Critical couplings of the tail 1/r⁵ − 1/r¹⁰ outside a hard core in two dimensions, from Birman–Schwinger traces

In the continuum in two dimensions, H = −∇² − g v(r) (ħ = 1, mass ½), with v(r) = 1/r⁵ − 1/r¹⁰ outside a hard core at r = 1, where the wavefunction vanishes. Bound states with |m| = 1 appear at couplings g₁ < g₂ < …. Bound the first two from the sums Tₙ = Σⱼ gⱼ⁻ⁿ, then repeat for |m| = 2 and for |m| = 3.

Bounds are rounded outwards (lower ones down, upper ones up). Percentages come from the printed numbers.

At zero energy the decaying radial function is f/r, with f″ − f′/r = −g v f and f(∞) = 1. It fits the core when the Jost function D(g) = f(1) vanishes. In f = Σ(−g)ⁿfₙ, with f₀ = 1, the step from v fₙ to fₙ₊₁ turns r^(−p) into r^(2−p)/((p − 2)p). With D = Σ(−g)ⁿdₙ:

v f₀ = 1/r⁵ − 1/r¹⁰
f₁ = 1/(15r³) − 1/(80r⁸)
d₁ = 1/15 − 1/80 = 13/240 ≈ 0.05416667
v f₁ = 1/(15r⁸) − 19/(240r¹³) + 1/(80r¹⁸)
f₂ = 1/(720r⁶) − 19/(34320r¹¹) + 1/(23040r¹⁶)
d₂ = 1/720 − 19/34320 + 1/23040 = 193/219648 ≈ 0.0008786786
d₃ = 85615/12620095488, d₄ ≈ 3.054712×10⁻⁸, d₅ ≈ 9.002190×10⁻¹¹, d₆ ≈ 1.870549×10⁻¹³

Decimals are shown rounded, and later steps use unrounded values. D is the determinant Π(1 − g/gⱼ) of a positive kernel, so T₁ = d₁, T₂ = d₁T₁ − 2d₂, and so on by Newton's identities:

T₂ = 169/57600 − 193/109824 = 2423/2059200 ≈ 0.001176671
T₃ = 2423/38016000 − 193/4055040 + 85615/4206698496 = 199891/5477472000 ≈ 0.00003649329
T₄ ≈ 1.976720×10⁻⁶ − 1.033915×10⁻⁶ + 3.674678×10⁻⁷ − 1.221885×10⁻⁷ ≈ 1.188084×10⁻⁶
T₅ ≈ 3.906672×10⁻⁸, T₆ ≈ 1.287551×10⁻⁹

Positivity means Tₙ^(−1/n) < g₁ < Tₙ₋₁/Tₙ. By Bonferroni's inequalities, the first zero of D cut off at order n is a lower bound for odd n and an upper one for even n. A validated node count gives 30.319591 < g₁ < 30.319592, and brackets give each printed bound's relative error, from the middle of that interval.

n | Tₙ^(−1/n) | Tₙ₋₁/Tₙ | zero at order n
1 | 18.4 (39%) | none | 18.4 (39%)
2 | 29.1 (4.0%) | 46.1 (52%) | none
3 | 30.14 (0.59%) | 32.3 (6.5%) | 29.1 (4.0%)
4 | 30.289 (0.10%) | 30.72 (1.3%) | 30.46 (0.46%)
5 | 30.3136 (0.020%) | 30.412 (0.30%) | 30.3112 (0.028%)
6 | 30.3183 (0.0043%) | 30.342 (0.074%) | 30.31999 (0.0013%)

Four traces also define a 2×2 Ritz problem, (T₁ − gT₂)(T₃ − gT₄) = (T₂ − gT₃)², or g² − 323.3608g + 8941.984 = 0. Its roots G₁ ≈ 30.537 and G₂ ≈ 292.82 give g₁ ≤ 30.54, 1.8 times closer than T₃/T₄, and g₂ ≤ 293. Taking G₂⁻⁴ ≈ 1.36×10⁻¹⁰ out of T₄ raises that trace's bound from 30.28922 to g₁ ≥ 30.29009, which removes 2.9% of its error. Taking G₁⁻² ≈ 0.0010724 out of T₂ gives g₂ ≥ 97, which is 20% below the node count's g₂ ≈ 121.74.

For |m| = 2, the divisor is (p − 2)(p + 2):
v f₀ = 1/r⁵ − 1/r¹⁰
f₁ = 1/(21r³) − 1/(96r⁸)
d₁ = 1/21 − 1/96 = 25/672 ≈ 0.03720238
v f₁ = 1/(21r⁸) − 13/(224r¹³) + 1/(96r¹⁸)
f₂ = 1/(1260r⁶) − 13/(36960r¹¹) + 1/(30720r¹⁶)
d₂ = 1/1260 − 13/36960 + 1/30720 = 481/1013760 ≈ 0.0004744713
d₃ ≈ 3.069099×10⁻⁶, d₄ ≈ 1.201439×10⁻⁸
T₂ = 625/451584 − 481/506880 = 1801/4139520 ≈ 0.0004350746
T₃ = 9005/556351488 − 2405/136249344 + 16629077/1806075887616 ≈ 7.741647×10⁻⁶
T₄ ≈ 2.880077×10⁻⁷ − 2.064304×10⁻⁷ + 1.141778×10⁻⁷ − 4.805756×10⁻⁸ ≈ 1.476975×10⁻⁷
Then g² − 491.5249g + 22817.83 = 0, so 51.01 ≤ g₁ ≤ 51.91 and, from T₂, 125 ≤ g₂ ≤ 440.

For |m| = 3, the divisor is (p − 2)(p + 4):
v f₀ = 1/r⁵ − 1/r¹⁰
f₁ = 1/(27r³) − 1/(112r⁸)
d₁ = 1/27 − 1/112 = 85/3024 ≈ 0.02810847
v f₁ = 1/(27r⁸) − 139/(3024r¹³) + 1/(112r¹⁸)
f₂ = 1/(1944r⁶) − 139/(565488r¹¹) + 1/(39424r¹⁶)
d₂ = 1/1944 − 139/565488 + 1/39424 = 47875/162860544 ≈ 0.0002939632
d₃ ≈ 1.631020×10⁻⁶, d₄ ≈ 5.634636×10⁻⁹
T₂ = 7225/9144576 − 47875/81430272 = 86425/427508928 ≈ 0.0002021595
T₃ = 432125/76046294016 − 239375/28970016768 + 381549167/77977628467200 ≈ 2.312600×10⁻⁶
T₄ ≈ 6.500364×10⁻⁸ − 5.942745×10⁻⁸ + 4.584546×10⁻⁸ − 2.253854×10⁻⁸ ≈ 2.888311×10⁻⁸
Then g² − 701.4920g + 49167.53 = 0, so 76.71 ≤ g₁ ≤ 79.0 and, from T₂, 154 ≤ g₂ ≤ 623.

In these two cases node counts give g₁ ≈ 51.141 and 77.088, and g₂ ≈ 163.01 and 209.41, so g₂/g₁ goes from 4.02 to 3.19 and 2.72. Bargmann's 1/T₁ now falls short of g₁ by 47% and 54%, and T₂^(−1/2) by 6.3% and 8.8%. Since 79.0 < 97, the first |m| = 3 level binds before the second |m| = 1 level.